Stretching zero-point energy of alumane

Consider the 3 bonds of alumane (SMILES [AlH3]), leaving out all other motion: 1, 2 and 3 are Al–H (1.579 Å, a = 1.35 Å⁻¹). With Δrᵢ a bond's extension and aᵢ its Morse parameter, let xᵢ = aᵢΔrᵢ ∈ ℝ, pᵢ = −i∂/∂xᵢ and yᵢ = 1 − exp(−xᵢ). Wilson's kinetic matrix and B3LYP/def2-TZVPP force constants, rounded and without couplings under 0.4%, give symmetric matrices g and f. In cm⁻¹, H = p·gp + y·fy, with

p·gp = 31.6(p₁² + p₂² + p₃²) − 1.1(p₁p₂ + p₁p₃ + p₂p₃),
y·fy = 29700(y₁² + y₂² + y₃²) + 880(y₁y₂ + y₁y₃ + y₂y₃).

Bound its lowest eigenvalue E. All claims are about this model, not about experiment.

Bounds, including any figure marked "at least" or "at most", are rounded outwards (lower ones down, upper ones up); within lower bounds, ε and d·η/2 are rounded up, and the bonds' energies down, while the full N is shrunk slightly. The percentages below come from the printed numbers.

Uncoupled, each bond would be a Morse oscillator with energy √(gᵢᵢfᵢᵢ) − gᵢᵢ/4, in all 3·960.87242 = 2882.61726. Since |2gᵢⱼpᵢpⱼ| ≤ ε(gᵢᵢpᵢ² + gⱼⱼpⱼ²) for ε = |gᵢⱼ|/√(gᵢᵢgⱼⱼ), and likewise for f, paying for the cross terms leaves the shares (0.964, 0.964, 0.964) of the gᵢᵢ and (0.97, 0.97, 0.97) of the fᵢᵢ. So E ≥ 3·929.18 = 2787.54, and with one quantum in bond 1 the next level is at least 4600.21.

Completing a square with any vector field F(x) gives p·gp ≥ div F − F·g⁻¹F. Take F = N(y − η) for a matrix N with diagonal d, so that div F = Σdᵢ(1 − yᵢ), and put η = f⁻¹d/2. What remains is a quadratic form, and

E ≥ tr N − d·η/2 whenever f − Nᵀg⁻¹N ⪰ 0.

For N = diag(965.7, 965.7, 965.7) that matrix has the pivots 170, 129, 10.8, and E ≥ 2897.1 − 22.88. The choice N = √(gf) makes the matrix vanish. Its trace is half the sum of the harmonic frequencies 1931.5, 1939.8, 1939.8, which before their rounding is at least 2905.5618. It has d = (968.52, 968.52, 968.52) and η = (0.0158, 0.0158, 0.0158), whose unrounded values give d·η/2 ≤ 23.0061. A rounded version that passes the test exactly is N = [968.51, −1.38, −1.38; −1.38, 968.51, −1.38; −1.38, −1.38, 968.51], which gives 2882.524.

From above, take the product of exp(−bᵢ(1 − mᵢ)xᵢ + bᵢyᵢ), with b = (30.66, 30.66, 30.66) and means ⟨y⟩ = m = (0.0158, 0.0158, 0.0158). Its energy is 1430.322 (kinetic) + 1430.075 (variances) + 22.902 (m·fm). Ritz's method multiplies it by polynomials in y. Each distance below is to the best opposite bound, 2882.559980 or 2882.559981, relative to the anharmonic correction 23.0061.

method | bound | distance | time
N diagonal | ≥ 2874.22 | 36% | 20 ms
N full (9 entries) | ≥ 2882.5557 | 0.019% | 4 ms
degree 0 (1 function) | ≤ 2883.30 | 3.2% | 20 ms
degree 2 (10 functions) | ≤ 2882.5685 | 0.037% | 20 ms
degree 4 (35 functions) | ≤ 2882.559995 | 6.5×10⁻⁵% | 20 ms
degree 6 (84 functions) | ≤ 2882.559981 | 4.3×10⁻⁶% | 20 ms

Temple's inequality, with the variance 0.0002713 at degree 6 and the next level's bound 4600.21, gives E ≥ 2882.559980. That beats the full N. So 2882.559980 ≤ E ≤ 2882.559981 for alumane, and the uncoupled value is too high by at least 0.057.

Relative to the diagonal, bonds 1 and 2 are coupled by −0.017 in g and 0.015 in f, and their y's have correlation −0.016 in the Ritz state. Ignoring it in every pair costs at most 8.4 from below (N diagonal) and at most 0.75 from above (a product).

For other masses, recalculate the full N, and the Ritz value at degree 6 with b and m adapted to the new g. A deuteron on bond 1 makes g₁₁ = 16.37 and 2614.6202 ≤ E ≤ 2614.6245.

Gaps and ratios use the printed bounds unless stated. Intermediate decimals and uncertified values are each rounded from full precision. The final lower bound is from Temple's inequality. The rounded N that is printed proves less.